Temple's inequality by Wick ordering in two dimensions

(a) A particle in two dimensions has H = −∇² + V with V = x⁴/10 + x²y²/5 + y⁴/10 + x² + y² (ħ²/2m = 1). E₀ is its lowest energy. Enclose E₀ from the mean and variance of H in a Gaussian.
(b) As in (a), with V = x⁴/10 + x²y²/5 + y⁴/4 + x² + y².
(c) As in (a), with V = x⁴/10 + x²y²/5 + y⁴/2 + x² + y².

Bounds are rounded outwards (lower ones down, upper ones up), and energy variances are rounded up. Gaps and percentages come from the rounded numbers as printed.

(a) The ground state is unchanged by every reversal of coordinates that keeps V; let E₁ be the next such level. With V₀ = 16x²/9 + 16y²/9,
  V − V₀ = (1/10)(x² + y² − 35/9)² − 245/162
V₀'s first such excited state is the one that grows as x² times its Gaussian, at 4/3 + 4/3 + 8/3 + 8/3 = 8, so E₁ ≥ 8 − 245/162 > 32/5 = ρ. If E₁ ≥ ρ, then (H − E₀)(H − ρ) ≥ 0, so a state of mean energy η < ρ and variance σ² gives Temple's bounds η − σ²/(ρ − η) ≤ E₀ ≤ η.

If a Gaussian φ² gives x the variance α, the Wick powers :x²: = x² − α, :x³: = x³ − 3αx and :x⁴: = x⁴ − 6αx² + 3α² are orthogonal, with ⟨(:xⁿ:)²⟩ = n!αⁿ. Mixed powers are their products. In them, the constant term of Hφ/φ is η and the rest gives σ².

Take φ = e^(−7x²/12 − 7y²/12), with variances (3/7, 3/7). Then
  Hφ/φ = x⁴/10 + x²y²/5 + y⁴/10 − 13x²/36 − 13y²/36 + 7/3
    = (1/10):x⁴: + (1/5):x²y²: + (1/10):y⁴: − (23/1260):x²: − (23/1260):y²: + 3191/1470
  σ² = (1/10)²(1944/2401) + (1/5)²(324/2401) + (1/10)²(1944/2401) + (23/1260)²(18/49) + (23/1260)²(18/49) ≤ 0.0219
with 37% of that from :x⁴:. So η = 3191/1470 and E₀ ≥ 3191/1470 − 0.0219/(32/5 − 3191/1470) > 2.1655.

So 2.1655 ≤ E₀ ≤ 2.1708, a gap of 0.24% of the zero-point energy. Numerically (uncertified) E₀ ≈ 2.16860. On the same scale the lower bound misses it by 0.14%, and the upper by 0.10%.

(b) With V₀ = 16x²/9 + 16y²/9,
  V − V₀ = (1/10)(x² + y² − 35/9)² + 3y⁴/20 − 245/162
V₀'s first such excited state is the one that grows as x² times its Gaussian, at 4/3 + 4/3 + 8/3 + 8/3 = 8, so E₁ ≥ 8 − 245/162 > 32/5 = ρ.

Take φ = e^(−x²/2 − 3y²/4), with variances (1/2, 1/3). Then
  Hφ/φ = x⁴/10 + x²y²/5 + y⁴/4 − 5y²/4 + 5/2
    = (1/10):x⁴: + (1/5):x²y²: + (1/4):y⁴: + (11/30):x²: − (13/20):y²: + 91/40
  σ² = (1/10)²(3/2) + (1/5)²(1/9) + (1/4)²(8/27) + (11/30)²(1/2) + (13/20)²(2/9) ≤ 0.2
with 47% of that from :y²:. So η = 91/40 and E₀ ≥ 91/40 − 0.2/(32/5 − 91/40) = 2939/1320 > 2.2265.

Take φ = e^(−3x²/5 − 13y²/20), with variances (5/12, 5/13). Then
  Hφ/φ = x⁴/10 + x²y²/5 + y⁴/4 − 11x²/25 − 69y²/100 + 5/2
    = (1/10):x⁴: + (1/5):x²y²: + (1/4):y⁴: − (147/1300):x²: − (29/975):y²: + 36445/16224
  σ² = (1/10)²(625/864) + (1/5)²(625/6084) + (1/4)²(15000/28561) + (147/1300)²(25/72) + (29/975)²(50/169) ≤ 0.0489
with 67% of that from :y⁴:. So η = 36445/16224 and E₀ ≥ 36445/16224 − 0.0489/(32/5 − 36445/16224) > 2.2345.

So 2.2345 ≤ E₀ ≤ 2.2464, a gap of 0.53% of the zero-point energy. Numerically (uncertified) E₀ ≈ 2.24153. On the same scale the lower bounds 2.2265 and 2.2345 miss it by 0.67% and 0.31%, and the upper bounds 2.2750 and 2.2464 by 1.5% and 0.22%.

(c) With V₀ = 16x²/9 + 16y²/9,
  V − V₀ = (1/10)(x² + y² − 35/9)² + 2y⁴/5 − 245/162
V₀'s first such excited state is the one that grows as x² times its Gaussian, at 4/3 + 4/3 + 8/3 + 8/3 = 8, so E₁ ≥ 8 − 245/162 > 32/5 = ρ.

Take φ = e^(−x²/2 − 3y²/4), with variances (1/2, 1/3). Then
  Hφ/φ = x⁴/10 + x²y²/5 + y⁴/2 − 5y²/4 + 5/2
    = (1/10):x⁴: + (1/5):x²y²: + (1/2):y⁴: + (11/30):x²: − (3/20):y²: + 283/120
  σ² = (1/10)²(3/2) + (1/5)²(1/9) + (1/2)²(8/27) + (11/30)²(1/2) + (3/20)²(2/9) ≤ 0.166
with 45% of that from :y⁴:. So η = 283/120 and E₀ ≥ 283/120 − 0.166/(32/5 − 283/120) > 2.3172.

Take φ = e^(−9x²/16 − 3y²/4), with variances (4/9, 1/3). Then
  Hφ/φ = x⁴/10 + x²y²/5 + y⁴/2 − 17x²/64 − 5y²/4 + 21/8
    = (1/10):x⁴: + (1/5):x²y²: + (1/2):y⁴: + (13/192):x²: − (29/180):y²: + 563/240
  σ² = (1/10)²(2048/2187) + (1/5)²(64/729) + (1/2)²(8/27) + (13/192)²(32/81) + (29/180)²(2/9) ≤ 0.0946
with 78% of that from :y⁴:. So η = 563/240 and E₀ ≥ 563/240 − 0.0946/(32/5 − 563/240) > 2.3224.

So 2.3224 ≤ E₀ ≤ 2.3459, a gap of 1.0% of the zero-point energy. Numerically (uncertified) E₀ ≈ 2.33782. On the same scale the lower bounds 2.3172 and 2.3224 miss it by 0.88% and 0.66%, and the upper bounds 2.3584 and 2.3459 by 0.88% and 0.35%.